Conditions for an energy difference from 2-RDM bounds: one Al=S bond and one lone pair of the molecule [AlH]=[S]

The molecule AlHS (SMILES [AlH]=[S]). Bond lengths in Å: Al–S 2.05. We keep 6 electrons in 6 localized RHF/def2-SVP orbitals, and freeze the other 24. Filled in the mean field: 1 = σ(Al–S), 2 = sp(S), 3 = π(Al–S). Empty: 4 = π*(Al–S), 5 = σ*(Al–S), 6 = outer π(Al–S). Outer orbitals lie beyond the valence shells.

H = Σ h_pq E_pq + ½ Σ (pq|rs)(E_pq E_rs − δ_qr E_ps), where E_pq = a_p†a_q + b_p†b_q, and a and b annihilate up and down electrons. Our bounds are for this finite model, defined by these rounded integrals, with h_pq = h_qp, (pq|rs) = (qp|rs) = (rs|pq) and all others zero. Repulsion integrals under 15 were replaced by their mean field. All energies are in millihartree.
h11 = −2642, h22 = −2628, h33 = −2233, h44 = −1445, h55 = −1724, h66 = −1647, h12 = −269, h15 = 362, h25 = 81, h34 = 299, h36 = −96, h46 = −195
(11|11) = 539, (11|22) = 347, (11|33) = 396, (11|44) = 295, (11|55) = 415, (11|66) = 428, (22|22) = 554, (22|33) = 404, (22|44) = 237, (22|55) = 333, (22|66) = 449, (33|33) = 407, (33|44) = 263, (33|55) = 341, (33|66) = 411, (44|44) = 295, (44|55) = 277, (44|66) = 271, (55|55) = 357, (55|66) = 363, (66|66) = 461
(13|13) = 51, (15|15) = 79, (16|16) = 55, (23|23) = 60, (24|24) = 21, (25|25) = 33, (26|26) = 55, (34|34) = 49, (35|35) = 19, (36|36) = 64, (45|45) = 25, (46|46) = 23, (56|56) = 21
(11|12) = 25, (11|15) = −59, (11|25) = −52, (11|34) = −31, (11|36) = 87, (11|46) = 18, (22|15) = −88, (22|25) = 36, (22|34) = −100, (22|36) = −48, (22|46) = 67, (33|12) = 28, (33|15) = −64, (33|25) = −18, (33|34) = −69, (33|36) = 22, (33|46) = 35, (44|25) = −25, (44|34) = 15, (44|36) = 22, (55|12) = 15, (55|15) = −39, (55|25) = −30, (55|34) = −25, (55|36) = 44, (55|46) = 19, (66|12) = 19, (66|15) = −75, (66|34) = −71, (66|36) = 15, (66|46) = 44
(12|15) = −22, (13|16) = 49, (13|23) = 30, (13|24) = −20, (13|45) = 27, (13|56) = −15, (15|34) = 46, (16|23) = 25, (16|24) = −17, (16|45) = 23, (16|56) = −19, (23|24) = −34, (23|26) = −44, (23|56) = −24, (24|26) = 27, (25|36) = −33, (34|36) = 16, (34|46) = −19, (36|46) = −19

Let Δ be the energy of the lowest triplet with 6 electrons less that of the lowest singlet with 6, which is a spin gap within these orbitals. The difference of two lower bounds only estimates Δ. A rigorous window takes each lower bound against the other state's upper bound, so its width is the sum of the two gaps. Which conditions narrow it? The variational 2-RDM (two-electron reduced density matrix) lower bound, or bootstrap, is a semidefinite program. Its unknowns are the one- and two-body moments (expectation values), and it minimizes ⟨H⟩ under conditions that the true state meets. The moments that it finds, the minimizer, need not be those of any state. They can be taken real, and averaged over spin rotations and the changes of orbitals' signs that leave H unchanged. For an open shell, averaging over rotations makes the program smaller but the bound weaker. We start with the sum rules ⟨N⟩ = 6, ⟨E_pq N⟩ = 6⟨E_pq⟩ and ⟨S²⟩ = 0 for the singlet, or ⟨N⟩ = 6, ⟨E_pq N⟩ = 6⟨E_pq⟩ and ⟨S²⟩ = 2 for the triplet, and with ⟨O†O⟩ ≥ 0 for every O that removes two electrons (the P condition), adds two (Q) or moves one (G). At each step we try further conditions, going on to larger ones, up to a limit, if none gains much. We shortlist them by their results, and from that list keep for both states the cheapest that narrows the window at least two thirds as much as the best. Where a cost differs between the states we give the larger.

For orbital 1, say, α1 = a1†a1, β1 = b1†b1, α1′ = 1 − α1, n1 = E11, m1 = 2 − n1, q1 = n1 − 1, S1 is its spin, and z1, s1 and d1 project on zero, single and double occupation. Numbers are computed in floating point unless they are called proved. Proved bounds are rounded outwards. Unproved energies and gains can be off by 1 in their last digit, as we round them so that they add up. Working uses the printed numbers, an expectation value given without working uses the unrounded moments, and a 0 may be a small number rounded.

The upper bounds come from trial states. Their main configurations are given as the number of electrons in each orbital, with their weights rounded down.
With 6 electrons, the lowest singlet eigenvector is at −9169.908, with 222000 96.6%, 121110 0.90%, 220200 0.81%, 221100 0.37%, 022020 0.29%, 211011 0.20%.
With 6 electrons, the lowest triplet eigenvector is at −9021.617, with 221100 96.4%, 121110 1.4%, 122010 0.51%, 221001 0.27%, 021120 0.23%, 211110 0.17%.
They put Δ at 148.291.

Step 1. P, Q and G leave gaps of 6.001 and 12.109. So the difference of the two lower bounds has an error of −6.108, and the window on Δ has width 18.110.

We look at the singlet. We show a few of the moments, rounded, in units of 10⁻⁴. We mostly pick ones that differ a lot from the trial state's, or that a test below depends on.
moment | meaning | trial state | minimizer
n4 | electrons in π*(Al–S) | 339 | 427
m1n6 | holes in σ(Al–S) times electrons in outer π(Al–S) | 34 | 150
n4n6 | electrons in π*(Al–S) times electrons in outer π(Al–S) | 27 | 163
n5n6 | electrons in σ*(Al–S) times electrons in outer π(Al–S) | 22 | 131
E51² | a pair from σ(Al–S) to σ*(Al–S) | −1078 | −1333
E65² | a pair from σ*(Al–S) to outer π(Al–S) | 54 | 82
E52E63 | electrons from sp(S) to σ*(Al–S) and from π(Al–S) to outer π(Al–S) | 888 | 1369
Against the trial state, the minimizer changes the terms of H that move no electrons by +8.24. Among the others, it saves most on moving two electrons from sp(S) and π(Al–S) to σ*(Al–S) and outer π(Al–S) (−3.17), then a pair from σ(Al–S) to σ*(Al–S) (−2.02), then a pair from σ(Al–S) to outer π(Al–S) (−1.91).
With K = n4 + n5 + n6 electrons excited, ⟨K(K − 1)⟩/⟨K⟩ would be 1 for double excitations alone. It is 0.98 in the trial state and 1.67 in the minimizer, whose excitations come in larger bunches.

To find the numbered tests, we scan thousands of simple inequalities at the minimizer, and pick a few that it breaks, favouring short ones with a large estimated gain.

(1) An orbital that is empty or doubly occupied acts as a spin ½ (Anderson's pseudospin), which adding a pair flips. W = ¼[(n5 − 1)(n6 − 1) + (E56² + E65²)] is a product of the pseudospins of σ*(Al–S) and outer π(Al–S). It is ¼ or −¾ if neither is singly occupied, and otherwise 0. So W ≤ ¼(1 − s5).
⟨¼(1 − s5) − W⟩ = ⟨¼ n6 + ½ d5 − ¼ n5n6 − ½ E65²⟩ = ¼(131) + ½(63) − ¼(131) − ½(82) = −9.5, which is impossible. The trial state gives 13.2.

We look at the triplet.
moment | meaning | trial state | minimizer
d6 | outer π(Al–S) doubly occupied | 15 | 71
q3 | excess electrons in π(Al–S) | 86 | 524
s3 | π(Al–S) singly occupied | 9890 | 9463
q3n6 | excess electrons in π(Al–S) times electrons in outer π(Al–S) | 19 | −51
E51² | a pair from σ(Al–S) to σ*(Al–S) | −959 | −1636
Against the trial state, the minimizer changes the terms of H that move no electrons by +18.01. Among the others, it saves most on moving a pair from σ(Al–S) to σ*(Al–S) (−5.35), then two electrons from sp(S) and π(Al–S) to σ*(Al–S) and outer π(Al–S) (−4.62), then an electron from σ(Al–S) to sp(S) (−4.60).

Erdahl's T1 condition is ⟨O†O + OO†⟩ ≥ 0 for any sum O of products of three annihilators. The three-body terms cancel.
(2) This tests the amplitude for moving two electrons from sp(S) to π(Al–S) and outer π(Al–S) with the T1 operators u = a3b3a6, v = a1b1a3 and w = a2b2a3, writing (u,v) for ⟨u†v + vu†⟩.
(u,u) = ⟨α3β3α6 + α3′β3′α6′⟩ = ⟨½ − ½ q3 − ½ s3 + ½ q3n6⟩ = 5000 − ½(524) − ½(9463) + ½(−51) = −19, which is already impossible
(v,v) = ⟨α1β1α3 + α1′β1′α3′⟩ = ⟨½ − ½ m1 + ½ q3 + z1 − ½ m1q3⟩ = 5000 − ½(513) + ½(524) + 110 − ½(103) = 5064
(w,w) = ⟨α2β2α3 + α2′β2′α3′⟩ = ⟨½ − ½ m2 + ½ q3 + z2 − ½ m2q3⟩ = 5000 − ½(283) + ½(524) + 78 − ½(66) = 5165.5
(u,v) = ⟨−a6†b3†b1a1⟩ = ⟨−½ E31E61⟩ = −½(−456) = 228
(u,w) = ⟨−a6†b3†b2a2⟩ = ⟨−½ E32E62⟩ = −½(522) = −261
(v,w) = ⟨a2†b2†b1a1⟩ = ⟨½ E21²⟩ = ½(41) = 20.5
For O = 19u − v + w, (O,O) = 361(−19) + 5064 + 5165.5 − 38(228) + 38(−261) − 2(20.5) = −15252.5, which is impossible. The trial state gives 5318.

(3) The spin of π*(Al–S) can couple to outer π(Al–S) only while that holds one electron, and S4·S6 is −¾ in a singlet and ¼ in a triplet. So S4·S6 ≤ ¼ s6.
⟨¼ s6 − S4·S6⟩ = ¼(38) − 28 = −18.5, which is impossible. The trial state gives 12.4. Mixing in 18.5/30.9 ≈ 60% of the trial state would repair it, so alone it can close at most that much of the gap.

T2 is like T1, but for products of a creator followed by two annihilators. T2′ extends T2 by letting each of its two squares add its own single annihilators, on any of the same orbitals, to O. Braces limit O to some orbitals. Three sets in braces give the orbitals for each of O's three factors. Doublet or quartet limits O to that spin. We can ask that a few orbitals have a positive reduced density matrix, with only the electron numbers and spins that the other orbitals can complete. Its higher moments are new unknowns, shared with any other condition on those orbitals.
A condition's cost is its number of Lagrange multipliers: one for an equation or inequality, and r(r + 1)/2 for each spin block with r rows, which makes 2034 for P, Q and G. Its gain is the rise in the bound when we add it and solve again.
To search for good orbitals for a type of condition, we estimate the gains of many choices for one state, solve with up to three of the most promising, and list the best for that state. Other candidates may just take the orbitals of a numbered test. In all we solve with 23 conditions, and list 12. From a long list like this one we also drop some at random, but never the best of all for that state.
condition | cost | singlet's gain | triplet's gain | error | width
(3) alone | 1 | 0.000 | 0.150 | −5.958 | 17.960
(2) with any coefficients | 6 | 0.000 | 0.345 | −5.763 | 17.765
(1) for every choice of orbitals | 30 | 0.060 | 0.001 | −6.167 | 18.049
(3) for every choice of orbitals | 30 | 0.010 | 0.177 | −5.941 | 17.923
quartet T2 on {1,2,5} | 45 | 0.352 | 0.026 | −6.434 | 17.732
T1 on {3}{1,2}{4,6} | 46 | 0.581 | 0.484 | −6.205 | 17.045
quartet T2 on {1,2,3,5,6}†{1,6}{2,6} | 120 | 0.000 | 0.200 | −5.908 | 17.910
T1 on {1,3}{3,4}{3,5,6} | 199 | 0.047 | 0.878 | −5.277 | 17.185
density matrices of {3,4,6} and {4,5,6} | 210 | 0.766 | 1.589 | −5.285 | 15.755
T1 on {1,3,4,5} | 220 | 0.156 | 1.102 | −5.162 | 16.852
T1 on {4,5}{4,5,6}{1,2,3,4} | 490 | 1.334 | 1.962 | −5.480 | 14.814
T2′ on {3,4,6}†{6}{1,2,5} | 510 | 0.488 | 0.949 | −5.647 | 16.673
We keep the density matrices of {3,4,6} and {4,5,6}, and the gaps become 5.235 and 10.520.

Step 2. The triplet has the larger gap.
moment | meaning | trial state | minimizer
q3 | excess electrons in π(Al–S) | 86 | 239
s3 | π(Al–S) singly occupied | 9890 | 9742
m1n5 | holes in σ(Al–S) times electrons in σ*(Al–S) | 305 | 554
S1·S3 | spin correlation of σ(Al–S) and π(Al–S) | 1 | 44
E51² | a pair from σ(Al–S) to σ*(Al–S) | −959 | −1538

The negative eigenvalues of the whole T1 matrix, over spin orbitals, add up to −1254 in those units, with most weight on products of the orbitals 135 (11%), 126 (10%), 145 (9%) and 236 (8%). Those of T2 add up to −4773, led by 5†16 (5%), 6†26 (4%), 5†26 (3%) and 5†35 (3%).

(4) This tests the amplitude for moving two electrons from σ(Al–S) and π*(Al–S) to π(Al–S) and σ*(Al–S) with the T2 operators u = E31a5, v = E35a1 and w = E45a5.
(u,u) = ⟨½ m1 + ½ n5 + ½ m1q3 − ½ m1n5 − ½ q3n5 − 2 S1·S3⟩ = 85
(v,v) = ⟨½ m1 + ½ n5 + ½ m1q3 − ½ m1n5 − ½ q3n5 − 2 S3·S5⟩ = 119
(w,w) = ⟨½ + ½ q4 − ½ n5 + d5 − ½ q4n5⟩ = 4881
(u,v) = ⟨−¼ m1 − ¼ n5 − ¼ m1q3 + ¼ m1n5 + ¼ q3n5 + S1·S3 − S1·S5 + S3·S5⟩ = 88
(u,w) = ⟨½ E31E54⟩ = −499
(v,w) = ⟨−½ E31E54 − ½ E51E34⟩ = 492
For O = 6u − 5v + w, (O,O) = 36(85) + 25(119) + 4881 − 60(88) + 12(−499) − 10(492) = −5272, which is impossible. The trial state gives 6021.

(5) This tests the amplitude for moving two electrons from σ(Al–S) and π*(Al–S) to π(Al–S) and σ*(Al–S) with the T1 operators u = a1b3a5, v = b1a3a5 and w = a1b1a4.
(u,u) = ⟨α1β3α5 + α1′β3′α5′⟩ = ⟨¼ m1 + ¼ n5 − ¼ m1q3 − ¼ m1n5 + ¼ q3n5 − ⅓ S1·S3 + ⅓ S1·S5 − ⅓ S3·S5⟩ = 11
(v,v) = ⟨β1α3α5 + β1′α3′α5′⟩ = ⟨¼ m1 + ¼ n5 − ¼ m1q3 − ¼ m1n5 + ¼ q3n5 − ⅓ S1·S3 − ⅓ S1·S5 + ⅓ S3·S5⟩ = 98
(w,w) = ⟨α1β1α4 + α1′β1′α4′⟩ = ⟨½ − ½ m1 + ½ q4 + z1 − ½ m1q4⟩ = 4852
(u,v) = ⟨−a1†b3†b1a3⟩ = ⟨⅔ S1·S3⟩ = 29
(u,w) = ⟨a5†b3†b1a4⟩ = ⟨⅓ E31E54 + ⅙ E51E34⟩ = −330
(v,w) = ⟨−a3†a5†a4a1⟩ = ⟨−⅙ E31E54 + ⅙ E51E34⟩ = 169
For O = 12u − 4v + w, (O,O) = 144(11) + 16(98) + 4852 − 96(29) + 24(−330) − 8(169) = −4052, which is impossible. The trial state gives 4806.

We solve with 14 conditions, and list 9.
condition | cost | singlet's gain | triplet's gain | error | width
(4) with any coefficients | 6 | 0.001 | 0.137 | −5.149 | 15.617
(5) with any coefficients | 6 | 0.000 | 0.209 | −5.076 | 15.546
T2 on {3,4}†{5}{1,5} | 24 | 0.014 | 0.140 | −5.159 | 15.601
density matrix of {1,2,5} | 105 | 0.228 | 0.243 | −5.270 | 15.284
density matrix of {1,3,5} | 105 | 0.021 | 0.502 | −4.804 | 15.232
T2′ on {3,4}†{1,5}{1,5} | 139 | 0.026 | 0.199 | −5.112 | 15.530
T1 on {1,3,4,5} | 220 | 0.114 | 0.984 | −4.415 | 14.657
T1 on {1,2,5}{1,2,5}{3,4,6} | 423 | 2.133 | 3.551 | −3.867 | 10.071
quartet T2 on {1,2,3,5,6}†{1,5,6}{2,5,6} | 465 | 0.887 | 0.513 | −5.659 | 14.355
We keep T1 on {1,2,5}{1,2,5}{3,4,6}, and the gaps become 3.102 and 6.969.

Step 3. The triplet has the larger gap.
moment | meaning | trial state | minimizer
m2 | holes in sp(S) | 109 | 210
q3 | excess electrons in π(Al–S) | 86 | 181
q3n6 | excess electrons in π(Al–S) times electrons in outer π(Al–S) | 19 | −14
E51² | a pair from σ(Al–S) to σ*(Al–S) | −959 | −1207
E52E63 | electrons from sp(S) to σ*(Al–S) and from π(Al–S) to outer π(Al–S) | 404 | 850

(6) This tests the amplitude for moving two electrons from sp(S) to π(Al–S) and outer π(Al–S) with the T1 operators u = a3b3a6, v = a1b2a6 and w = a2b2a3.
(u,u) = ⟨α3β3α6 + α3′β3′α6′⟩ = ⟨½ − ½ q3 − ½ s3 + ½ q3n6⟩ = 3
(v,v) = ⟨α1β2α6 + α1′β2′α6′⟩ = ⟨½ n6 + ¼ m1m2 − ¼ m1n6 − ¼ m2n6 − ⅓ S1·S2 + ⅓ S1·S6 − ⅓ S2·S6⟩ = 19
(w,w) = ⟨α2β2α3 + α2′β2′α3′⟩ = ⟨½ − ½ m2 + ½ q3 + z2 − ½ m2q3⟩ = 5009
(u,v) = ⟨a3†b3†b2a1⟩ = ⟨½ E31E32⟩ = −11
(u,w) = ⟨−a6†b3†b2a2⟩ = ⟨−½ E32E62⟩ = −228
(v,w) = ⟨a1†a6†a3a2⟩ = ⟨⅙ E12E63 − ⅙ E62E13⟩ = 16
For O = 20u + 7v + w, (O,O) = 400(3) + 49(19) + 5009 + 280(−11) + 40(−228) + 14(16) = −4836, which is impossible. The trial state gives 7189. So alone it can close at most 4836/12025 ≈ 40% of the gap.

We solve with 27 conditions, and list 11.
condition | cost | singlet's gain | triplet's gain | error | width
(6) alone | 1 | 0.000 | 0.098 | −3.769 | 9.973
T1 on {1,3}{2,3}{2,6} | 88 | 0.037 | 0.183 | −3.721 | 9.851
T2′ on {1,5}†{1}{1,2,5} | 146 | 0.000 | 0.006 | −3.861 | 10.065
density matrices of {1,2,3}, {1,2,4}, {1,2,5} and {1,2,6} | 420 | 0.030 | 0.376 | −3.521 | 9.665
T2′ on {1,3,4,5,6}†{1}{5,6} | 520 | 0.155 | 0.000 | −4.022 | 9.916
T2′ on {1,2,5} | 606 | 0.007 | 0.063 | −3.811 | 10.001
density matrix of {2,3,5,6} | 860 | 0.964 | 1.588 | −3.243 | 7.519
T1 on {1,2,3,5,6} | 875 | 0.331 | 0.921 | −3.277 | 8.819
density matrices of {1,2,3,6} and {2,3,5,6} | 1720 | 1.584 | 2.331 | −3.120 | 6.156
all of T1 | 2695 | 1.737 | 2.340 | −3.264 | 5.994
quartet T2 on {1,2,3,5,6}†{1,2,3,5,6}{2,3,4,5,6} | 2850 | 1.583 | 0.732 | −4.718 | 7.756
We keep the density matrices of {1,2,3,6} and {2,3,5,6}, and the gaps become 1.518 and 4.638.

Step 4. The triplet has the larger gap.
moment | meaning | trial state | minimizer
m2 | holes in sp(S) | 109 | 173
q3 | excess electrons in π(Al–S) | 86 | 139
s3 | π(Al–S) singly occupied | 9890 | 9820
E51² | a pair from σ(Al–S) to σ*(Al–S) | −959 | −1181
E31E42 | electrons from σ(Al–S) to π(Al–S) and from sp(S) to π*(Al–S) | 213 | 584

We solve with 11 conditions, and list 7.
condition | cost | singlet's gain | triplet's gain | error | width
density matrices of {1,2,4}, {1,2,5}, {1,3,4} and {1,3,5} | 420 | 0.027 | 0.192 | −2.955 | 5.937
density matrix of {1,3,5,6} | 860 | 0.266 | 1.054 | −2.332 | 4.836
quartet T2 on {1,2,3,4,5,6}†{1,3,5,6}{2,3,5,6} | 1830 | 0.211 | 0.069 | −3.262 | 5.876
T2′ on {1,2,3,4}†{1,3,5}{3,4,5} | 2511 | 0.026 | 0.319 | −2.827 | 5.811
all of T1 | 2695 | 0.684 | 1.467 | −2.337 | 4.005
quartet T2 on {1,2,3,4,5}†{1,2,3,4,5}{2,3,4,5,6} | 2850 | 0.527 | 0.169 | −3.478 | 5.460
T2′ on {1,2,4,6}†{1,2,4}{2,3,4,5,6} | 7962 | 0.046 | 0.523 | −2.643 | 5.587
We keep all of T1, and the gaps become 0.834 and 3.171.

In one more step we find no promising test that differs much from the earlier ones. We solve with 4 conditions, but the one that we would keep narrows the window by only 10%. We stop without it.

For comparison, P, Q and G would leave 1.395 and 4.717 with all of T1 at a cost of 2695, or 0.097 and 1.869 with all of T2′ at a cost of 30201.

For the member of the multiplet with Sz = S, which S₊ annihilates, instead of the average over rotations, P, Q and G alone would cost 5772 and leave an energy gap of 2.195 for the triplet.

For the conditions that we kept, the Lagrange multipliers write H as a constant plus terms with nonnegative expectation values (a sum-of-squares certificate, too long to print). Rounding them and the trial states, checking in exact arithmetic and rounding the result outwards proves −9170.743 ≤ E(singlet) ≤ −9169.908 and −9024.788 ≤ E(triplet) ≤ −9021.616.
So 145.120 ≤ Δ ≤ 149.127.